Ground state of 4 logarithmic charges on the half-line x > −1 beside 2 fixed charges

4 classical unit charges move on the half-line x > −1, with the pair energy −ln|x − x′|. Each also has the energy U(x) = (1/2)x − ln|x + 1| − (3/2) ln|x|, from a uniform field, a charge 1 fixed at −1 and a charge 3/2 fixed at 0. Find the lowest energy E₀, and how many charges lie on each side of 0.

Bounds, including the cost of any other n, are rounded outwards (lower ones down, upper ones up). Gaps come from the printed bounds.

With the order fixed, and the number n of charges left of 0, every term is convex, so the energy lies above its tangent plane and a stationary point is that sector's minimum. Following Stieltjes, let y = Π(x − x_i). The force on x_i from the other mobile charges is y″/(2y′), and must equal U′ = 1/2 − 1/(x + 1) − (3/2)/x. So (x² + x)y″ + (−x² + 4x + 3)y′ vanishes at all 4 zeros of y, and is a multiple of y. The leading power fixes the factor as −4x + λ, with λ still free.

Moving −4xy to the left leaves a tridiagonal eigenvalue problem for λ:
1 ↦ 4x
x ↦ 3x² + 4x + 3
x² ↦ 2x³ + 10x² + 8x
x³ ↦ x⁴ + 18x³ + 15x²
x⁴ ↦ 28x⁴ + 24x³
The leading minors of λ minus this matrix, by the three-term recursion, are
λ
λ² − 4λ − 12
λ³ − 14λ² + 4λ + 120
λ⁴ − 32λ³ + 226λ² + 168λ − 1800
λ⁵ − 60λ⁴ + 1098λ³ − 5824λ² − 6600λ + 47520

The last has 5 real roots. Each gives a y with a different n, as isolating its zeros in interval arithmetic shows, so every sector is covered. Σx and E use the unrounded zeros.
λ | Σx | zeros | n | E, at least
−2.661 | 30.661 | 2.004, 4.794, 8.858, 15.005 | 0 | −14.373273
3.019 | 24.981 | −0.679, 3.738, 7.874, 14.05 | 1 | −13.1740
10.174 | 17.826 | −0.806, −0.419, 6.366, 12.685 | 2 | −8.4301
19.223 | 8.777 | −0.87, −0.598, −0.272, 10.516 | 3 | 0.3349
30.245 | −2.245 | −0.906, −0.706, −0.444, −0.188 | 4 | 13.7296
Each sector attains its E, so −14.373273 ≤ E₀ ≤ −14.373272, with n = 0. Any other n costs at least 1.1 more. For n = 0, y ≈ x⁴ − 30.66x³ + 304.7x² − 1133x + 1277.

Cluster bounds, for comparison. Averaging over all subsets of m charges, E is 12/(m(m − 1)) times the mean energy of a subset in the weaker field tU, with t = (m − 1)/3. The same equation gives a subset's minimum. The last column is the gap per pair, relative to the unit coupling.
m | t | best positions | minimum | factor | lower bound | gap
2 | 1/3 | 2.77, 12.552 | −2.81244 | 6 | −16.875 | 42%
3 | 2/3 | 2.261, 6.629, 14.102 | −7.59929 | 2 | −15.199 | 14%